The spectral gap from a supersymmetric partner

(a) On the line let W = x³ + x/4 and H₋ = −d²/dx² + W² − W′. Its gap Δ is the slowest relaxation rate of the diffusion dX = −2W(X)dt + √2·dB. Bound Δ.
(b) As in (a), with W = x³ + x/2.
(c) As in (a), with W = x³ + 2x.

Bounds are rounded outwards (lower ones down, upper ones up). Percentages come from the rounded numbers as printed.

(a) With Q = d/dx + W, H₋ = Q†Q annihilates the normalizable exp(−∫W). QQ† has the same spectrum without that zero, so Δ is the lowest level of H = QQ† = −d²/dx² + V, with V = W² + W′. V and its ground state are even, so only x > 0 is written. For x > 0, V = x⁶ + x⁴/2 + 49x²/16 + 1/4.

As H = H₋ + 2W′ and
  2W′ − 1/2 = 6x² ≥ 0
the Bakry–Émery bound is Δ ≥ 1/2 = 0.5.

For real w(x), integrating ‖ψ′ + wψ‖² by parts gives H = A†A + U, with A = d/dx + w and U = V + w′ − w² (w(0) = 0 leaves no boundary term). As A†A ≥ 0, Δ ≥ inf U, and a number lies under U if the difference can be written with no negative term.

With w = ax, U = x⁶ + x⁴/2 + (49/16 − a²)x² + a + 1/4, and inf U is largest near a = 1.88. For w = 9x/5,
  w′ = 9/5 and w² = 81x²/25
  U = x⁶ + x⁴/2 − 71x²/400 + 41/20
  U − 61/30 = x⁶ + x⁴/2 − 71x²/400 + 1/60 = (x² − 3/20)²(x² + 20/27) + 8x⁴/135 + x²/45 ≥ 0
so Δ ≥ 61/30 > 2.033.

With w = bx³ + ax, U = (1 − b²)x⁶ + (1/2 − 2ab)x⁴ + (−a² + 3b + 49/16)x² + a + 1/4, and inf U is largest near a = 1.98 and b = 0.407. For w = 9x³/20 + 79x/40,
  w′ = 27x²/20 + 79/40 and w² = 81x⁶/400 + 711x⁴/400 + 6241x²/1600
  U = 319x⁶/400 − 511x⁴/400 + 819x²/1600 + 89/40
  U − 89/40 = 319x⁶/400 − 511x⁴/400 + 819x²/1600 = (319/400)x²(x² − 511/638)² + 7x²/25520 ≥ 0
so Δ ≥ 89/40 = 2.225.

No orthogonality is needed for an upper bound on the partner. Take ψ = (1 + 3x²/4)φ with φ = e^(−27x²/16), so that ψ′/φ = −81x³/32 − 15x/8. Averaging over the normalized φ², ⟨xⁿ⁺²⟩/⟨xⁿ⟩ = 4(n + 1)/27, so ⟨x²⟩ = 4/27, ⟨x⁴⟩ = 16/243, ⟨x⁶⟩ = 320/6561, ⟨x⁸⟩ = 8960/177147 and ⟨x¹⁰⟩ = 35840/531441. Then
  norm = ⟨9x⁴/16 + 3x²/2 + 1⟩ = 1/27 + 2/9 + 1 = 34/27
  kinetic = ⟨6561x⁶/1024 + 1215x⁴/128 + 225x²/64⟩ = 5/16 + 5/8 + 25/48 = 35/24
  potential = ⟨9x¹⁰/16 + 57x⁸/32 + 889x⁶/256 + 335x⁴/64 + 55x²/16 + 1/4⟩ = 2240/59049 + 5320/59049 + 4445/26244 + 335/972 + 55/108 + 1/4 = 9194/6561
and Δ ≤ (35/24 + 9194/6561)/(34/27) < 2.271.

So 2.225 ≤ Δ ≤ 2.271, a gap of 2.0% of Δ itself. Numerically (uncertified) Δ ≈ 2.2681. On the same scale the lower bounds 0.500, 2.033 and 2.225 miss it by 78%, 10% and 1.9%, and the upper by 0.13%.

(b) For x > 0, V = x⁶ + x⁴ + 13x²/4 + 1/2.

As H = H₋ + 2W′ and
  2W′ − 1 = 6x² ≥ 0
the Bakry–Émery bound is Δ ≥ 1.

With w = ax, U = x⁶ + x⁴ + (13/4 − a²)x² + a + 1/2, and inf U is largest near a = 1.99. For w = 2x,
  w′ = 2 and w² = 4x²
  U = x⁶ + x⁴ − 3x²/4 + 5/2
  U − 19/8 = x⁶ + x⁴ − 3x²/4 + 1/8 = (x² − 1/4)²(x² + 23/16) + (1/16)(x² − 3/4)² ≥ 0
so Δ ≥ 19/8 = 2.375.

With w = kx³ + bx² + ax, U = (1 − k²)x⁶ − 2bkx⁵ + (−2ak − b² + 1)x⁴ − 2abx³ + (−a² + 3k + 13/4)x² + 2bx + a + 1/2, and inf U is largest near a = 2.13, b = −0.139 and k = 0.618. For w = 3x³/5 − 2x²/15 + 32x/15,
  w′ = 9x²/5 − 4x/15 + 32/15 and w² = 9x⁶/25 − 4x⁵/25 + 116x⁴/45 − 128x³/225 + 1024x²/225
  U = 16x⁶/25 + 4x⁵/25 − 71x⁴/45 + 128x³/225 + 449x²/900 − 4x/15 + 79/30
  U − 13/5 = (x − 5/6)²[(x − 1/4)²(16x²/25 + 24004x/15625 + 11442/15625) + 83x/62500 + 279/125000] + 488x⁵/46875 + 4x⁴/5625 ≥ 0
so Δ ≥ 13/5 = 2.6.

Take ψ = (1 + 3x²/4)φ with φ = e^(−7x²/4), so that ψ′/φ = −21x³/8 − 2x. Averaging over the normalized φ², ⟨xⁿ⁺²⟩/⟨xⁿ⟩ = (n + 1)/7, so ⟨x²⟩ = 1/7, ⟨x⁴⟩ = 3/49, ⟨x⁶⟩ = 15/343, ⟨x⁸⟩ = 15/343 and ⟨x¹⁰⟩ = 135/2401. Then
  norm = ⟨9x⁴/16 + 3x²/2 + 1⟩ = 27/784 + 3/14 + 1 = 979/784
  kinetic = ⟨441x⁶/64 + 21x⁴/2 + 4x²⟩ = 135/448 + 9/14 + 4/7 = 97/64
  potential = ⟨9x¹⁰/16 + 33x⁸/16 + 277x⁶/64 + 197x⁴/32 + 4x² + 1/2⟩ = 1215/38416 + 495/5488 + 4155/21952 + 591/1568 + 4/7 + 1/2 = 270363/153664
and Δ ≤ (97/64 + 270363/153664)/(979/784) < 2.6228.

So 2.6000 ≤ Δ ≤ 2.6228, a gap of 0.87% of Δ itself. Numerically (uncertified) Δ ≈ 2.62003. On the same scale the lower bounds 1.0000, 2.3750 and 2.6000 miss it by 62%, 9.4% and 0.76%, and the upper by 0.11%.

(c) For x > 0, V = x⁶ + 4x⁴ + 7x² + 2.

As H = H₋ + 2W′ and
  2W′ − 4 = 6x² ≥ 0
the Bakry–Émery bound is Δ ≥ 4.

With w = ax, U = x⁶ + 4x⁴ + (7 − a²)x² + a + 2, and inf U is largest near a = 2.91. For w = 3x,
  w′ = 3 and w² = 9x²
  U = x⁶ + 4x⁴ − 2x² + 5
  U − 19/4 = x⁶ + 4x⁴ − 2x² + 1/4 = 4(x² − 1/4)² + x⁶ ≥ 0
so Δ ≥ 19/4 = 4.75.

The state ψ = e^(−ax²/2) has ⟨xⁿ⁺²⟩/⟨xⁿ⟩ = (n + 1)/(2a), and kinetic energy a/2. So ⟨H⟩ = a/2 + 15/(8a³) + 3/a² + 7/(2a) + 2, which has a minimum near a = 3.39, and a = 7/2 gives Δ ≤ 7/4 + 15/343 + 12/49 + 1 + 2 = 6913/1372 < 5.039.

So 4.750 ≤ Δ ≤ 5.039, a gap of 5.8% of Δ itself. Numerically (uncertified) Δ ≈ 5.0244. On the same scale the lower bounds 4.000 and 4.750 miss it by 20% and 5.5%, and the upper by 0.29%.